Eight impenetrable particles of unequal masses

Point particles of masses 1, 6, 6, 2, 2, 6, 6 and 3 keep that order in a hard box of length 1. H = −Σ(1/mᵢ)∂ᵢ², and ψ vanishes at every contact, so this is a billiard in an 8-simplex. Bound its ground energy E, in units of π².

Bounds are rounded outwards (lower ones down, upper ones up). Percentages come from the printed bounds.

Equal masses m are free fermions with E = 204/m, and adding mass lowers E, so 34 ≤ E ≤ 204.

Let s₀, …, s₈ be the gaps. Their product φ is positive, and its local energy Hφ/φ, whose minimum is a lower bound (Barta), is 2/(s₀s₁) + 1/(3s₁s₂) + 1/(3s₂s₃) + 1/(s₃s₄) + 1/(s₄s₅) + 1/(3s₅s₆) + 1/(3s₆s₇) + 2/(3s₇s₈). Apply AM–GM with the weights (8, 2, 3, 5, 5, 3, 3, 5)/34. The resulting monomial is least at s = (8, 10, 5, 8, 10, 8, 6, 8, 5)/68, so π²E ≥ 8×34³/(5¹⁰·6⁶·8⁴⁰·10³⁰·12²·15⁵·18⁹)^(1/34), or E ≥ 44.34.

Dropping the kinetic energy of every (k + 1)-th particle turns it into a wall that may stand anywhere. A block between walls costs e/length², and by Hölder the blocks together cost at least (Σ∛e)³. Unequal blocks are triangles and tetrahedra, certified by finite elements. Their e and all cube roots are rounded down.

k | frozen particles | blocks' masses and e | cost
1 | 1, 3, 5, 7 | (6) 1/6; (2) 1/2; (6) 1/6; (3) 1/3 | (0.550 + 0.793 + 0.550 + 0.693)³ ≥ 17.29
1 | 2, 4, 6, 8 | (1) 1; (6) 1/6; (2) 1/2; (6) 1/6 | (1 + 0.550 + 0.793 + 0.550)³ ≥ 24.21
2 | 1, 4, 7 | (6, 6) 5/6; (2, 6) 1.555; (3) 1/3 | (0.941 + 1.158 + 0.693)³ ≥ 21.76
2 | 2, 5, 8 | (1) 1; (6, 2) 1.555; (6, 6) 5/6 | (1 + 1.158 + 0.941)³ ≥ 29.76
2 | 3, 6 | (1, 6) 2.475; (2, 2) 5/2; (6, 3) 1.214 | (1.352 + 1.357 + 1.066)³ ≥ 53.79
3 | 1, 5 | (6, 6, 2) 3.665; (6, 6, 3) 3.054 | (1.541 + 1.450)³ ≥ 26.75
3 | 2, 6 | (1) 1; (6, 2, 2) 5.063; (6, 3) 1.214 | (1 + 1.717 + 1.066)³ ≥ 54.13
3 | 3, 7 | (1, 6) 2.475; (2, 2, 6) 5.063; (3) 1/3 | (1.352 + 1.717 + 0.693)³ ≥ 53.24
3 | 4, 8 | (1, 6, 6) 5.220; (2, 6, 6) 3.665 | (1.734 + 1.541)³ ≥ 35.12

Each particle moves in k of its k + 1 rows, so E ≥ 17.29 + 24.21 ≥ 41.50, E ≥ (21.76 + 29.76 + 53.79)/2 ≥ 52.65 and E ≥ (26.75 + 54.13 + 53.24 + 35.12)/3 ≥ 56.41. From above, try Πsᵃ, with a power a for each gap.

gap | adjacent Σ1/m | a | Σ(1/m)/(2a − 1) | mean s
s₀ | 1 | 7/4 | 2/5 | 4.5/35.5 = 0.127
s₁ | 1 + 1/6 = 7/6 | 7/4 | 7/15 | 4.5/35.5 = 0.127
s₂ | 1/6 + 1/6 = 1/3 | 5/4 | 2/9 | 3.5/35.5 = 0.099
s₃ | 1/6 + 1/2 = 2/3 | 3/2 | 1/3 | 4/35.5 = 0.113
s₄ | 1/2 + 1/2 = 1 | 7/4 | 2/5 | 4.5/35.5 = 0.127
s₅ | 1/2 + 1/6 = 2/3 | 3/2 | 1/3 | 4/35.5 = 0.113
s₆ | 1/6 + 1/6 = 1/3 | 5/4 | 2/9 | 3.5/35.5 = 0.099
s₇ | 1/6 + 1/3 = 1/2 | 5/4 | 1/3 | 3.5/35.5 = 0.099
s₈ | 1/3 | 5/4 | 2/9 | 3.5/35.5 = 0.099

With Σ(2a + 1) = 35.5 and the fourth column's sum, Dirichlet's integral gives π²E ≤ 34.5×33.5×(44/15)/4. A polynomial factor improves on it:

degree | terms | E ≤ | excess over 56.41 | time
0 | 1 | 85.88 | 52% | 7 ms
1 | 9 | 84.83 | 50% | 7 ms
2 | 45 | 77.45 | 37% | 10 ms
3 | 165 | 75.87 | 34% | 60 ms

So 56.41 ≤ E ≤ 75.87, where the lower bound is that of k = 3. The last trial state has the mean gaps (0.129, 0.135, 0.092, 0.115, 0.132, 0.114, 0.091, 0.102, 0.090).